Ising model on the trillium lattice, with J₁, J₂, J₃ and h

The infinite trillium lattice has sites (2,1,−1), (0,0,0), (−1,2,1), (1,−1,2), repeated with periods (4,0,0), (0,4,0) and (0,0,4), with metric R² = x² + y² + z². Each site has a spin σ = ±1, and H = Σ J σᵢσⱼ − Σ h σᵢ, counting each pair once, with couplings labelled by symmetry class.

class | R² | example | pairs per site
1 | 6 | (2,1,−1) to (0,0,0) | 3
2 | 14 | (0,0,0) to (3,2,1) | 6
3 | 16 | (0,0,0) to (4,0,0) | 3

Bound the ground-state energy per site, E₀, for (J₁, J₂, J₃, h) = (3, −1, 1, 14), (4, 4, 2, 59), (3, 2, 2, 21), (3, 1, 1, 11), (6, 2, 1, 12) and (10, 5, 4, 25).

With spatial averages M = ⟨σ⟩ and C = ⟨σᵢσⱼ⟩, the energy per site is E = 3J₁C₁ + 6J₂C₂ + 3J₃C₃ − hM. An inequality that holds in every state of a small cluster can be averaged over all the cluster's symmetry images. That makes it a linear constraint on these moments in any configuration, periodic or not. Below, a, b, c, … are the values on a cluster's sites, in order, and brackets give the classes of their pairs. Each step adds a constraint that the last optimum violates, and minimizes E again. The steps were picked from a wider search, with the final certificate known.

For (3, −1, 1, 14), E = −14M + 9C₁ − 6C₂ + 3C₃. Term by term, E ≥ −32 at the moments (M, C₁, C₂, C₃) = (1, −1, 1, −1).
On the pair a (2,1,−1), b (0,0,0) [in class 1], L₁ = ⟨(1−a)(1−b)⟩ = 1 − 2M + C₁ ≥ 0. It was −2 at the last optimum; now linear programming gives E ≥ −18 at (0, −1, 1, −1).
On the triangle a (0,0,0), b (4,0,0), c (2,1,3) [ac, bc in class 2; ab in 3], ⟨(a+b−c)²⟩ = 3 − 4C₂ + 2C₃ ≥ 1, as the sum is odd, so L₂ = 1 − 2C₂ + C₃ ≥ 0. It was −2; now E ≥ −12 at (0, −1, 1, 1).
On (−2,1,−1), (0,0,0), (−1,2,1) [all pairs in class 1], (a+b+c)² ≥ 1 gives L₃ = 1 + 3C₁ ≥ 0. It was −2; now E ≥ −32/3 at (1/3, −1/3, 1, 1).
On the tetrahedron a (0,0,0), b (3,2,1), c (1,3,2), d (2,1,3) [bc, bd, cd in 1; ab, ac, ad in 2], ⟨(b+c+d−a−1)²⟩ = 5 − 4M + 6C₁ − 6C₂ ≥ 1, so L₄ = 2 − 2M + 3C₁ − 3C₂ ≥ 0. It was −8/3, but (1/3, −1/3, 1/9, −7/9) still reaches −32/3.
On (0,0,0), (4,0,0) [in class 3], L₅ = ⟨(1−a)(1−b)⟩ = 1 − 2M + C₃ ≥ 0. It was −4/9; now E ≥ −28/3 at (1/3, −1/3, 1/9, −1/3).
On the tetrahedron a (2,1,−1), b (0,0,0), c (4,0,0), d (3,2,1) [ab, ac, ad, cd in 1; bd in 2; bc in 3], ⟨(a+b+c+d−1)²⟩ = 5 − 8M + 8C₁ + 2C₂ + 2C₃ ≥ 1, so L₆ = 2 − 4M + 4C₁ + C₂ + C₃ ≥ 0. It was −8/9; now E ≥ −100/11 at (5/11, −1/11, 3/11, −1/11).
On a (2,1,−1), b (0,0,0), c (4,0,0), d (3,2,1), e (2,1,3) [ab, ac, ad, cd, de in 1; bd, be, ce in 2; ae, bc in 3], ⟨(a+b+c+d+e−2)²⟩ = 9 − 20M + 10C₁ + 6C₂ + 4C₃ ≥ 1, so L₇ = 4 − 10M + 5C₁ + 3C₂ + 2C₃ ≥ 0. It was −4/11; now E ≥ −9 at (1/2, 0, 1/3, 0).
The certificate is E + 9 = L₁ + (9/4)L₄ + (5/2)L₅ + (1/4)L₇, in which no term is negative. From above, a search of periodic cells suggests σ = −1 only where 2x + 2y + z ≡ 0, 1, 11 mod 12 (12-site cell). Per cell 18 of 36, 24 of 72 and 18 of 36 pairs are antiparallel, which matches the optimum, so E₀ = −9.
Relative to the ordering energy (a uniformly random configuration’s energy minus this one’s), 9, the gap went 256%, 100%, 33%, 19%, 19%, 3.7%, 1.0%, 0, and dropping one constraint reopens it to 5.6% (L₁), 19% (L₄), 7.9% (L₅) or 1.0% (L₇). For general couplings the multipliers are h − 3J₁ − 2J₂ − 6J₃ on L₁, (6J₁ − 8J₂ + 6J₃ − h)/8 on L₄, (6J₃ + h − 6J₁ − 8J₂)/4 on L₅ and (6J₁ + 8J₂ + 6J₃ − h)/8 on L₇. Varying J₂ alone, the proof holds for −5/4 ≤ J₂ ≤ −1/2. Below −5/4 the structure is beaten by σ = +1 everywhere, with moments (1, 1, 1, 1).

For (4, 4, 2, 59), E = −59M + 12C₁ + 24C₂ + 6C₃. With L₁ to L₇, E ≥ −266/5 at (4/5, 1, −1, 1).
On (0,0,0), (3,2,1) [in class 2], L₈ = ⟨(1−a)(1−b)⟩ = 1 − 2M + C₂ ≥ 0. It was −8/5; now E ≥ −138/5 at (0, 1/5, −1, −1).
On (1,3,−2), (0,0,0), (3,2,1) [all pairs in class 2], (a+b+c)² ≥ 1 gives L₉ = 1 + 3C₂ ≥ 0. It was −2; now E ≥ −409/15 at (1/3, 1/5, −1/3, −1/3).
On the tetrahedron a (0,0,0), b (4,0,0), c (3,−2,1), d (2,1,3) [bc in 1; ac, ad, bd, cd in 2; ab in 3], ⟨(a+b+c+d−1)²⟩ = 5 − 8M + 2C₁ + 8C₂ + 2C₃ ≥ 1, so L₁₀ = 2 − 4M + C₁ + 4C₂ + C₃ ≥ 0. It was −4/5; now E ≥ −407/15 at (7/15, 1/5, −1/15, −1/15).
On a (2,1,−1), b (0,0,0), c (4,0,0), d (3,−2,1), e (1,−1,2), f (2,1,3) [ab, ac, be, cd, de, ef in 1; ad, ae, bd, bf, ce, cf, df in 2; af, bc in 3], ⟨(a+b+c+d+e+f−3)²⟩ = 15 − 36M + 12C₁ + 14C₂ + 4C₃ ≥ 1, so L₁₁ = 7 − 18M + 6C₁ + 7C₂ + 2C₃ ≥ 0. It was −4/5; now E ≥ −230/9 at (4/9, 1/3, −1/9, −1/9).
On the tetrahedron a (2,1,−1), b (0,0,0), c (−1,2,1), d (1,−1,2) [ab, bc, bd in 1; ac, ad, cd in 2], ⟨(a−b+c+d−1)²⟩ = 5 − 4M − 6C₁ + 6C₂ ≥ 1, so L₁₂ = 2 − 2M − 3C₁ + 3C₂ ≥ 0. It was −2/9; now E ≥ −51/2 at (1/2, 1/3, 0, 0).
The certificate is E + 51/2 = (7/4)L₅ + (67/8)L₈ + (17/8)L₁₁ + (1/4)L₁₂. Take σ = −1 only where 2x + 2y + z ≡ 0, 5, 7 mod 12 (12-site cell). Per cell 12 of 36, 36 of 72 and 18 of 36 pairs are antiparallel, which matches the optimum, so E₀ = −51/2.
Relative to the ordering energy, 51/2, the gap went 109%, 8.2%, 6.9%, 6.4%, 0.22%, 0, and dropping one constraint reopens it to 4.6% (L₅), 5.3% (L₈), 6.4% (L₁₁) or 0.22% (L₁₂). As C₂ = −(1/2)L₅ − (9/4)L₈ + (1/4)L₁₁ + (1/2)L₁₂, any configuration within ε of E₀ has −(2/7)ε ≤ C₂ ≤ 2ε.

For (3, 2, 2, 21), E = −21M + 9C₁ + 12C₂ + 6C₃. With L₁ to L₁₂, E ≥ −72/7 at (1/7, −1/7, −1/7, −5/7).
On the tetrahedron a (2,1,−1), b (0,0,0), c (4,0,0), d (2,1,3) [ab, ac in 1; bd, cd in 2; ad, bc in 3], ⟨(a+b+c+d−1)²⟩ = 5 − 8M + 4C₁ + 4C₂ + 4C₃ ≥ 1, so L₁₃ = 1 − 2M + C₁ + C₂ + C₃ ≥ 0. It was −2/7; now E ≥ −48/5 at (1/5, −1/5, −1/5, −1/5).
On a (2,1,−1), b (0,0,0), c (4,0,0), d (3,−2,1), e (3,2,1), f (1,−1,2), g (2,1,3) [ab, ac, ae, bf, cd, ce, df, eg, fg in 1; ad, af, bd, be, bg, cf, cg, dg, ef in 2; ag, bc, de in 3], ⟨(a+b+c+d+e+f+g−2)²⟩ = 11 − 28M + 18C₁ + 18C₂ + 6C₃ ≥ 1, so L₁₄ = 5 − 14M + 9C₁ + 9C₂ + 3C₃ ≥ 0. It was −2; now E ≥ −35/4 at (1/4, 1/6, −1/6, −1/2).
The certificate is E + 35/4 = (9/4)L₅ + L₁₀ + (1/8)L₁₃ + (7/8)L₁₄. Take σ = −1 only at (1,3,−2), (2,1,−1), (0,0,0), (0,12,0), (−1,−2,1), (3,6,1), (1,−9,2), (1,−1,2), (−6,1,3), with periods (4,0,4), (0,4,4), (8,8,−8) (24-site cell). Per cell 30 of 72, 84 of 144 and 54 of 72 pairs are antiparallel, which matches the optimum, so E₀ = −35/4.
Relative to the ordering energy, 35/4, the gap went 18%, 9.7%, 0, and dropping one constraint reopens it to 5.7% (L₅), 2.9% (L₁₀), 0.32% (L₁₃) or 9.7% (L₁₄). The simpler choice of σ = −1 only where 2x − y + z ≡ 0, 1, 2 mod 12 (12-site cell) has moments (1/3, 2/9, −1/9, −1/3), so the certificate's nonzero terms are L₁₀ = 1/9, L₁₃ = 1/9 and L₁₄ = 1/3, and it lies 1/9 + (1/8)·(1/9) + (7/8)·(1/3) = 5/12 above the lower bound.

For (3, 1, 1, 11), E = −11M + 9C₁ + 6C₂ + 3C₃. With L₁ to L₁₄, E ≥ −5 at (0, −1/3, 0, −2/3).
On a (2,1,−1), b (0,0,0), c (4,0,0), d (3,−2,1), e (3,2,1), f (2,1,3) [ab, ac, ae, cd, ce, ef in 1; ad, bd, be, bf, cf, df in 2; af, bc, de in 3], ⟨(a+b+c+d+e+f−1)²⟩ = 7 − 12M + 12C₁ + 12C₂ + 6C₃ ≥ 1, so L₁₅ = 1 − 2M + 2C₁ + 2C₂ + C₃ ≥ 0. It was −1/3; now E ≥ −19/4 at (1/4, −1/6, 1/6, −1/2).
The certificate is E + 19/4 = (1/16)L₅ + L₆ + (3/8)L₁₄ + (13/16)L₁₅. Take σ = −1 only at (2,1,−5), (1,3,−2), (0,0,0), (0,12,0), (−5,−2,1), (3,2,1), (1,−9,2), (1,−1,2), (−2,1,3), with periods (4,0,4), (0,4,4), (8,8,−8) (24-site cell). Per cell 42 of 72, 60 of 144 and 54 of 72 pairs are antiparallel, which matches the optimum, so E₀ = −19/4.
Relative to the ordering energy, 19/4, the gap went 5.3%, 0, and dropping one constraint reopens it to 5.3% (L₆), 12% (L₁₄) or 5.3% (L₁₅). Dropping just L₅ costs nothing. The simpler choice of σ = −1 only where z ≡ 0 mod 3 (12-site cell) has moments (1/3, −1/3, 1/9, 5/9), so the certificate's nonzero terms are L₅ = 8/9 and L₁₅ = 4/9, and it lies (1/16)·(8/9) + (13/16)·(4/9) = 5/12 above the lower bound.

For (6, 2, 1, 12), E = −12M + 18C₁ + 12C₂ + 3C₃. With L₁ to L₁₅, E ≥ −9 at (0, −1/3, −1/3, 1/3).
On a (2,1,−1), b (0,0,0), c (4,0,0), d (3,2,1), e (1,−1,2), f (2,1,3) [ab, ac, ad, be, cd, df, ef in 1; ae, bd, bf, ce, cf, de in 2; af, bc in 3], ⟨(a+b+c+d+e+f−1)²⟩ = 7 − 12M + 14C₁ + 12C₂ + 4C₃ ≥ 1, so L₁₆ = 3 − 6M + 7C₁ + 6C₂ + 2C₃ ≥ 0. It was −2/3; now E ≥ −25/3 at (1/5, −1/3, −11/45, 1).
On the sites of L₄, ⟨(a+b+c+d−1)²⟩ = 5 − 8M + 6C₁ + 6C₂ ≥ 1, so L₁₇ = 2 − 4M + 3C₁ + 3C₂ ≥ 0. It was −8/15; now E ≥ −8 at (0, −1/3, −1/3, 2/3).
On the sites of L₁₄, ⟨(a+b+c+d+e+2f+g−1)²⟩ = 11 − 16M + 24C₁ + 24C₂ + 6C₃ ≥ 1, so L₁₈ = 5 − 8M + 12C₁ + 12C₂ + 3C₃ ≥ 0. It was −1; now E ≥ −39/5 at (1/5, −1/3, −1/15, 7/15).
The certificate is E + 39/5 = 2L₃ + (2/5)L₁₄ + (2/5)L₁₇ + (3/5)L₁₈. Take σ = −1 only where z ≡ 0, 2 mod 5 (20-site cell). Per cell 40 of 60, 64 of 120 and 16 of 60 pairs are antiparallel, which matches the optimum, so E₀ = −39/5.
Relative to the ordering energy, 39/5, the gap went 15%, 6.8%, 2.6%, 0, and dropping one constraint reopens it to 15% (L₃), 2.6% (L₁₇) or 2.6% (L₁₈). Dropping just L₁₄ costs nothing. For general couplings the multipliers are J₁ − 2J₂ on L₃, (8J₃ + h − 8J₂)/10 on L₁₄, (12J₂ − 32J₃ + h)/10 on L₁₇ and (8J₂ + 2J₃ − h)/10 on L₁₈. Varying J₂ alone, the proof holds for 5/3 ≤ J₂ ≤ 5/2. Above 5/2 the structure is beaten by σ = −1 only where x ≡ 0 mod 2 (4-site cell), with moments (0, −1/3, −1/3, 1).

For (10, 5, 4, 25), E = −25M + 30C₁ + 30C₂ + 12C₃. With L₁ to L₁₈, E ≥ −29/2 at (−1/2, −1/3, −1/6, −1).
On a (1,3,−2), b (2,1,−1), c (0,0,0), d (4,0,0), e (0,4,0), f (4,4,0), g (−1,2,1), k (3,2,1), l (1,−1,2), m (1,3,2), o (2,1,3), add these lines, whose means follow the arrows:
  −(a + d + e + l) − 2(b + c + g + k + m + o) → −16M
  3(gm + mo) + 2(bc + bk + cg + km + ko) + ab + ae + bd + cl + dk + eg + em + lo → 24C₁
  3go + 2(bg + bm + ck + cm + co) + ac + ag + ak + be + bl + dl + ek + gl + kl − fm → 21C₂
  2(bo + gk) + am + cd + ce + df + lm → 9C₃
  eo − fo → 0, in a further class 4, with R² = 22
  ao − fg → 0, in a further class 5, with R² = 30
Over 2¹¹ states the least sum is −10, so L₁₉ = 10 − 16M + 24C₁ + 21C₂ + 9C₃ ≥ 0. It was −5/2; now E ≥ −14 at (0, 0, −1/3, −1/3).
On a cluster of 12 sites, optimized weights (not listed), checked on all 2¹² states, give L₂₀ = 34 − 62M + 74C₁ + 79C₂ + 31C₃ ≥ 0. It was −8/3; now E ≥ −421/31 at (5/31, −19/93, −1/31, −19/93).
The certificate is E + 421/31 = (7/31)L₁₄ + (6/31)L₁₅ + (25/62)L₁₉ + (15/62)L₂₀. Take σ = −1 only at (2,1,−5), (1,3,−2), (2,5,−1), (0,0,0), (0,4,0), (−5,2,1), (7,2,1), (1,−1,2), (2,1,3), (1,3,6), with periods (4,0,4), (0,8,0), (−4,4,8) (24-site cell). Per cell 38 of 72, 76 of 144 and 52 of 72 pairs are antiparallel, and the moments are (1/6, −1/18, −1/18, −4/9), so −421/31 ≤ E₀ ≤ −77/6. The gap, (7/31)·(1/3) + (25/62)·(5/6) + (15/62)·(25/18) = 139/186, comes from L₁₄ = 1/3, L₁₉ = 5/6 and L₂₀ = 25/18. The search did not close it.
Relative to the ordering energy, 77/6, the gap went 13%, 9.1%, 5.8%, and dropping one constraint widens it to 5.9% (L₁₅), 6.8% (L₁₉) or 9.1% (L₂₀). Dropping just L₁₄ costs nothing. The simpler choice of σ = −1 only where x + y − z ≡ 0, 2 mod 8 (8-site cell) has moments (0, 0, 0, −1), so the certificate's nonzero terms are L₁₄ = 2, L₁₉ = 1 and L₂₀ = 3, and it lies (7/31)·2 + (25/62)·1 + (15/62)·3 = 49/31 above the lower bound.

The searches whose results were kept took 2 s.